An infinite planar polyene chain of SnBr, with a cell of 8.5 bohr and model ions

The chain runs along x with period a = 8.5 bohr, and each cell holds Sn at (0, 1.2, 0), (1/2, −1.2, 0) and Br at (0, 5.95, 0), (1/2, −5.95, 0), given as (x/a, y, z) with y and z in bohr. The atoms are clamped model ions, with Z = 4, r_c = 1.1 for Sn, and Z = 7, r_c = 0.8 for Br. They repel as point charges, and attract an electron by −Z[erf(2r/r_c + 2) + erf(2r/r_c − 2)]/2r. Electrons, N = 22 per cell, move in all of three-dimensional space with kinetic energy p²/2 and repulsion 1/r (atomic units). Bound the ground-state energy per cell, e, in the limit of long periodic supercells.

Bounds are rounded outwards (lower ones down, upper ones up). Gaps and percentages come from the printed numbers.

From below. Replace the repulsion by erf(r/s)/r with s = 1.5, which is smaller and has a positive Fourier transform. Its energy then lies above its tangent at any reference charge (Onsager). Neutralize each ion by Gaussian clouds ∝ exp(−r²/w²), with the charges Sn 2.2 (w = 2.1) + 1.8 (w = 3.1); Br 7 (w = 1.6). The electrons become independent, and a cloud of charge q adds q erf(r/√(w² + s²))/r to its ion's potential, which makes it short-ranged:

r | 0.4 | 0.9 | 2 | 3 | 4
Sn | 1.2 | 0.15 | −0.65 | −0.20 | −0.061
Br | 2.2 | −1.6 | −0.69 | −0.12 | −0.017

The constants per cell are −N/(s√π) = −8.275 for the electrons' self-energy, −25.013 for the clouds', and 1.150 from the leftover repulsions Σqq′ erfc(d/√(w² + w′² + s²))/d between sites at distance d. They come from these pairs, at unrounded d:

pair | d | number per cell | energy
Sn–Br | 4.750 | 2 | 0.583
Sn–Sn | 4.881 | 2 | 0.539
Sn–Br | 8.318 | 4 | 0.013
Sn–Sn | 8.500 | 2 | 0.013
others | – | – | 0.002

Neumann walls can only lower the levels, so cut space at a centred tube of cross-section 21 × 12. Outside it the potential exceeds −0.0093, so nothing there lies below the Fermi level, −0.0862. Each screened ion's potential is negative from the walls on, so adding its mirror images lowers the potential inside and makes it periodic. Those bands are certified with 4525 cosine and plane waves, where a Schur complement for the others costs 0.12, and on 15 k-points, where concavity in k costs 0.0067. With both allowances they sum to at least −7.554, and the occupied ones, with all but the farthest waves' part of that complement, are:

band | parity | near k = 0 | sampled range | electrons | energy
1 | even in z | −0.758 | −0.758 to −0.757 | 2 | −1.515
2 | even in z | −0.757 | about −0.757 | 2 | −1.514
3 | even in z | −0.409 | −0.409 to −0.357 | 2 | −0.781
4 | even in z | −0.318 | −0.357 to −0.318 | 2 | −0.658
5 | even in z | −0.274 | −0.274 to −0.271 | 2 | −0.547
6 | even in z | −0.231 | −0.271 to −0.231 | 2 | −0.497
7 | even in z | −0.228 | −0.239 to −0.228 | 2 | −0.469
8 | even in z | −0.157 | −0.239 to −0.157 | 2 | −0.415
9 | odd in z | −0.237 | −0.237 to −0.234 | 2 | −0.472
10 | odd in z | −0.236 | −0.236 to −0.234 | 2 | −0.470
11 | even in z | −0.114 | −0.114 to −0.042 | 0.8 | −0.082
12 | odd in z | −0.108 | −0.108 to −0.048 | 1.2 | −0.121
The energies total −7.541. Concavity, the farthest waves and rounding take off another 0.013.

From above. Take Bloch orbitals that vanish on the walls (3990 waves, periodic parts frozen around each of 5 k-points). Confining the electric field to the tube can only raise its energy (Thomson), which bounds the electrostatics by an Ewald sum over mirror images, whose cores only repel. The freezing damps exchange at separation r by no more than a factor 1 − (r/23)², and what lies beyond is negative and dropped.

trial state | kinetic | ions and Hartree ≤ | exchange ≤ | e ≤ | time
unpolarized | 10.748 | −37.507 | −6.427 | −33.18 | 7 s

The lower bound depends on the clouds as follows, each with its own s. The sums list the three constants in the order above, and gaps are relative to the trial state's exchange energy.

clouds | s | constants + bands | e ≥ | gap to −33.18, over 6.427 | time
points (w = 0) | 2.4 | −5.172 − 30.560 + 0.087 − 8.712 | −44.36 | 174% | 10 s
Sn 4 (w = 2.5); Br 7 (w = 1.6) | 1.5 | −8.275 − 25.067 + 0.998 − 7.353 | −39.70 | 101% | 10 s
Sn 2.2 (w = 2.1) + 1.8 (w = 3.1); Br 7 (w = 1.6) | 1.5 | −8.275 − 25.013 + 1.150 − 7.554 | −39.70 | 101% | 11 s

At fixed clouds, s trades two losses, measured here in the best trial state: the dropped repulsion erfc(r/s)/r, mirror images included, and the energy of the density's fluctuations about its mean.

s | dropped repulsion | fluctuations | constants + bands | e ≥
0.68 | 0.565 | 12.3 | −18.253 − 28.366 + 0.847 − 2.026 | −47.80
1 | 1.22 | 6.91 | −12.412 − 27.212 + 0.934 − 3.217 | −41.91
1.5 | 2.67 | 3.47 | −8.275 − 25.013 + 1.150 − 7.554 | −39.70
1.9 | 4.10 | 2.24 | −6.533 − 23.156 + 1.398 − 12.079 | −40.37
2.2 | 5.26 | 1.68 | −5.642 − 21.800 + 1.634 − 15.651 | −41.46

The walls can also be moved in. The spreads are the electrons' uncertified rms y and z.

tube | potential outside ≥ | e ≥ (Neumann) | spread | e ≤ (Dirichlet) | spread
17 × 8 | −0.28 | −40.87 | some at the floor | −32.50 | 4.90, 1.27
19 × 10 | −0.044 | −39.75 | 5.12, 1.35 | −33.08 | 4.99, 1.35
21 × 12 | −0.0093 | −39.70 | 5.10, 1.34 | −33.18 | 5.01, 1.38

So −39.70 ≤ e ≤ −33.18, a gap of 0.296 per electron. Per cell it is 101% of the trial exchange energy and 20% of the upper bound's size. Narrowing the tube to 17 × 8 costs 1.17 below and 0.68 above, and there the proved floor outside, which is not sharp, limits the Fermi level. At s = 1.5 the two losses make up 41.0% and 53.2% of the gap, and the band sum's allowances 1.9%, which leaves 3.9% for the rest.